Closed-walk bounds for the Γ-matrix Kitaev model on a bond-depleted square lattice, K = (2, 1, 1, 3)

Spins 3/2, each with five anticommuting Hermitian matrices Γ that square to 1, sit on an infinite square lattice with 1/4 of its bonds removed. Its 2D cell has six sites (A, B1, B2, C1, C2, D), and D(1,0) is D shifted by (1,0) cells. Each cell's nine bonds form four symmetry classes:
class 1, K₁ = 2: A–D, A–D(1,0) (making chains)
class 2, K₂ = 1: B1–C1, B1–C1(1,0), B2–C2, B2–C2(1,0) (making chains)
class 3, K₃ = 1: A–B1, A–B2 (making three-site paths)
class 4, K₄ = 3: C1–C2(0,−1) (making dimers)
A site uses a different Γ for each of its bonds in H = Σ K ΓᵢΓⱼ. Bound the ground-state energy per site, e, without assuming a flux sector.

Bounds are rounded outwards (lower ones down, upper ones up), and any percentage after “over” down. Gaps come from the printed bounds.

Kitaev's mapping turns H into free Majorana fermions with conserved bond signs uᵢⱼ = −uⱼᵢ = ±1. For the best signs, e = −⟨|ε|⟩/2, averaged over the eigenvalues ε of Mᵢⱼ = iKuᵢⱼ. Row sums show |ε| ≤ 6. The moments μₙ = ⟨εⁿ⟩ count closed walks, and odd loops cancel against their reverses. Let w₁, w₂, w₃, w₄, w₅, w₆ be the mean product of iu around these loops, from −1 (π flux) to 1:
w₁: B1–C1–C2(0,−1)–B2(0,−1)–C2(1,−1)–C1(1,0), one hexagon a cell
w₂: A–B1–C1(1,0)–B1(1,0)–A(1,0)–D(1,0), two hexagons a cell
w₃: A–B1–C1(1,0)–B1(1,0)–A(1,0)–B2(1,0)–C2(1,0)–B2, one octagon a cell
w₄: A–B1–C1–C2(0,−1)–B2(0,−1)–C2(1,−1)–C1(1,0)–B1(1,0)–A(1,0)–D(1,0), four decagons a cell
w₅: A–B1–C1(1,0)–B1(1,0)–C1(2,0)–B1(2,0)–A(2,0)–D(2,0)–A(1,0)–D(1,0), two decagons a cell
w₆: B1–C1–C2(0,−1)–B2(0,−1)–C2(1,−1)–B2(1,−1)–C2(2,−1)–C1(2,0)–B1(1,0)–C1(1,0), one decagon a cell
With ΣK² = 10 at A, 3 at B1, 11 at C1 and 8 at D,
  μ₂ = 23/3
  μ₄ = 305/3
  μ₆ = 4397/3 + 18w₁ + 16w₂
  μ₈ = 66509/3 + 672w₁ + 704w₂ + (8/3)w₃
  μ₁₀ = 1042733/3 + 17580w₁ + (64160/3)w₂ + (460/3)w₃ + 480w₄ + (320/3)w₅ + 30w₆

Cauchy–Schwarz gives e ≥ −√μ₂/2 ≥ −1.3845. An even polynomial that touches t = |ε| from above at 3/2 and 4 uses more:
  20880 + 13465t² − 680t⁴ + 16t⁶ − 31944t = (2t − 3)²(t − 4)²(145 + 44t + 4t²) ≥ 0.
Averaging gives 31944⟨|ε|⟩ ≤ 78429 + 288w₁ + 256w₂, which is at most 78973, at w₁ = 1 and w₂ = 1. So e ≥ −78973/63888 > −1.2362.

For a trial sector, take u = 1 along each bond as listed. Then w₁ = 1, w₂ = 1, w₃ = 1, w₄ = 1, w₅ = 1 and w₆ = 1, and this sector has μ₄ = 305/3 and μ₆ = 4499/3. Hölder's inequality gives e ≤ −√(μ₂³/μ₄)/2 ≤ −1.0526, and polynomials under |ε| of degree 8, 12, 16 and 60 give −1.1105, −1.1351, −1.1477 and −1.1670. An uncertified band sum is −1.1694.

Any even polynomial above |ε| on [0, 6] bounds e from below once every loop is given its worst flux. A linear program picks one of each degree, and Sturm's theorem checks it. The last two columns describe the uncertified optimum, and like the gap they use the loop relations.
degree | loop types | e ≥ | with loop relations | relative gap to −1.1670 | touches at t | w₁, w₂, w₃, w₄
2 | 0 | −1.3845 | −1.3845 | 19% | 2.8 | –
4 | 0 | −1.3296 | −1.3296 | 14% | 2.5, 6.0 | –
6 | 2 | −1.2339 | −1.2339 | 5.7% | 1.3, 3.9 | 1, 1
8 | 3 | −1.2232 | −1.2231 | 4.8% | 1.2, 3.8, 6.0 | 1, 1, 1
10 | 6 | −1.1987 | −1.1987 | 2.7% | 0.8, 3.2, 4.2 | 1, 1, 1, 1
12 | 12 | −1.1967 | −1.1961 | 2.5% | 0.8, 3.2, 4.2, 6.0 | 1, 1, 1, 1
14 | 26 | −1.1905 | −1.1885 | 1.8% | 0.7, 2.6, 3.6, 4.4 | 1, 1, 1, 1
16 | 64 | −1.1898 | −1.1873 | 1.7% | 0.6, 2.5, 3.6, 4.3, 6.0 | 1, 1, 1, 1
18 | 150 | −1.1873 | −1.1831 | 1.4% | 0.6, 2.0, 3.2, 3.9, 4.4 | 1, 1, 1, 1
Two loops of type 2 merge into one of type 3, whose sign is their product. That relation requires 2w₂ − w₃ ≤ 1. Without the relations, the optimum at degree 12 has w₂ = 1 and w₃ = −1, which makes the left side 3.

The best lower bound is the table's entry for degree 18 with loop relations, from a separate polynomial that isn't printed. So −1.1831 ≤ e ≤ −1.1670. At degree 18 with the loop relations, w₁ ≤ −0.33 would force e ≥ −1.1668, so over 33% of those hexagons have zero flux. The 0.0161 between the bounds is too wide for this energy argument to fix the sign of w₁, w₂ or w₃. Only w₁, w₂ and w₃ were tested in this way.